A waveguide of width 3 with four bulges

x | 0 | 4 | 5 | 7 | 9 | 11 | 12 | 15 | 19 | 25 | 27 | 31 | 33
ceiling | 3 | 4 | 7 | 7 | 8 | 8 | 6 | 8 | 5 | 4 | 5 | 1 | 3
floor | 0 | 1 | 1 | 2 | 3 | 2 | 1 | 2 | 1 | −1 | 0 | −1 | 0

Two hard walls run straight between these heights, and level beyond them. Bound the eigenvalues λₙ of −∇² below the continuum.

Bounds are rounded outwards (lower ones down, upper ones up), and all levels with the potential V are rounded down. Gaps and percentages come from the printed numbers.

The continuum's edge is π²/9 = 1.096623. A cross-section of width w costs at least V = π²/w², so the lowest level of −f″ + Vf is a lower bound. Trial states f(x) times the local transverse ground state instead see W = V + (π²(a² + ab + b²)/3 + (a − b)²/4)/w², where a and b are the floor's and ceiling's slopes. So every level of −f″ + Wf is an upper bound (Born–Huang).

x | w | a, b | Ww²
0 to 4 | 3 | 1/4, 1/4 | 17π²/16 = 10.49
4 to 5 | 3 to 6 | 0, 3 | 4π² + 9/4 = 41.73
5 to 7 | 6 to 5 | 1/2, 0 | 13π²/12 + 1/16 = 10.75
7 to 9 | 5 | 1/2, 1/2 | 5π²/4 = 12.34
9 to 11 | 5 to 6 | −1/2, 0 | 13π²/12 + 1/16 = 10.75
11 to 12 | 6 to 5 | −1, −2 | 10π²/3 + 1/4 = 33.15
12 to 15 | 5 to 6 | 1/3, 2/3 | 34π²/27 + 1/36 = 12.46
15 to 19 | 6 to 4 | −1/4, −3/4 | 61π²/48 + 1/16 = 12.61
19 to 25 | 4 to 5 | −1/3, −1/6 | 115π²/108 + 1/144 = 10.52
25 to 27 | 5 | 1/2, 1/2 | 5π²/4 = 12.34
27 to 31 | 5 to 2 | −1/4, −1 | 23π²/16 + 9/64 = 14.33
31 to 33 | 2 to 3 | 1/2, 1 | 19π²/12 + 1/16 = 15.69

At the energy edge − κ², the solution that decays on the left starts with f′/f = κ. By Sturm, a level lies lower exactly if f has a node or ends with f′/f < −κ. In unit steps, integrate with each step's least V at κ = 0.87, and with its largest W at κ = 0.73. The integration carries unrounded values.

to x | w there | least V | f′/f | largest W | f′/f
1 | 3 | 1.097 | 0.870 | 1.165 | 0.766
2 | 3 | 1.097 | 0.870 | 1.165 | 0.773
3 | 3 | 1.097 | 0.870 | 1.165 | 0.775
4 | 3 | 1.097 | 0.870 | 1.165 | 0.775
5 | 6 | 0.274 | 0.425 | 4.636 | 1.987
6 | 11/2 | 0.274 | 0.250 | 0.356 | 0.562
7 | 5 | 0.326 | 0.189 | 0.430 | 0.266
8 | 5 | 0.395 | 0.205 | 0.493 | 0.152
9 | 5 | 0.395 | 0.216 | 0.493 | 0.070
10 | 11/2 | 0.326 | 0.166 | 0.430 | −0.065
11 | 6 | 0.274 | 0.085 | 0.356 | −0.311
12 | 5 | 0.274 | 0.016 | 1.326 | 0.403
13 | 16/3 | 0.347 | 0.023 | 0.498 | 0.238
14 | 17/3 | 0.307 | −0.009 | 0.438 | 0.086
15 | 6 | 0.274 | −0.077 | 0.388 | −0.093
16 | 11/2 | 0.274 | −0.157 | 0.417 | −0.274
17 | 5 | 0.326 | −0.202 | 0.504 | −0.465
18 | 9/2 | 0.395 | −0.184 | 0.622 | −0.750
19 | 4 | 0.487 | −0.053 | 0.788 | −1.797
20 | 25/6 | 0.568 | 0.168 | 0.657 | node
21 | 13/3 | 0.526 | 0.296 | 0.606 | –
22 | 9/2 | 0.487 | 0.341 | 0.560 | –
23 | 14/3 | 0.453 | 0.339 | 0.519 | –
24 | 29/6 | 0.422 | 0.315 | 0.483 | –
25 | 5 | 0.395 | 0.282 | 0.450 | –
26 | 5 | 0.395 | 0.263 | 0.493 | –
27 | 5 | 0.395 | 0.252 | 0.493 | –
28 | 17/4 | 0.395 | 0.245 | 0.793 | –
29 | 7/2 | 0.546 | 0.357 | 1.170 | –
30 | 11/4 | 0.806 | 0.581 | 1.895 | –
31 | 2 | 1.305 | 0.914 | 3.582 | –
32 | 5/2 | 1.579 | 1.090 | 3.922 | –
33 | 3 | 1.097 | 0.905 | 2.510 | –

The first ends above −0.87 with no node, so no level is below 0.3397. The second has a node, so λ₁ ≤ 0.5638. These and finer steps give these levels, where with V only the first is a bound:

step | levels with V | with W
1 | 0.3462, 0.4493, 0.4907, 0.5905, 0.7022, 0.8427, 1.0029 | 0.5514, 0.5918, 0.6358, 0.8239, 0.9793
1/4 | 0.3659, 0.4703, 0.5058, 0.6218, 0.7301, 0.8778, 1.0421 | 0.5191, 0.5713, 0.6057, 0.7916, 0.9179, 1.0531
1/32 | 0.3722, 0.4771, 0.5108, 0.6324, 0.7394, 0.8895, 1.0548 | 0.5102, 0.5655, 0.5982, 0.7820, 0.9015, 1.0372

Cutting off a lead 1.5 widths down with a Robin wall of coefficient κ leaves a tail that costs at least its threshold minus κ². So λₙ is at least the smaller of that and the cut region's n-th level, which finite elements bound by Lehmann–Goerisch. The same functions, with tails that decay at the rate κ, give upper bounds. Binding is the edge minus the upper bound.

n | κ | lower | upper | binding/edge | gap/binding
1 | 0.8048 | 0.448699 | 0.448707 | 59.1% | 0.0012%
2 | 0.7482 | 0.536685 | 0.536688 | 51.1% | 0.00054%
3 | 0.7311 | 0.561961 | 0.561965 | 48.8% | 0.00075%
4 | 0.6112 | 0.722951 | 0.722961 | 34.1% | 0.0027%
5 | 0.5229 | 0.823056 | 0.823070 | 24.9% | 0.0051%
6 | 0.367 | 0.961871 | 0.961892 | 12.3% | 0.016%

Neumann cuts at x = 0 and 33 leave level 7 at or above 1.101, so exactly six levels lie below the edge. Of the binding energies of the first six, in steps of 1/32, V gives 112%, 111%, 110%, 124%, 131% and 154%, and W gives 91%, 95%, 93%, 84%, 71% and 44%. The stepped V also has one spurious level.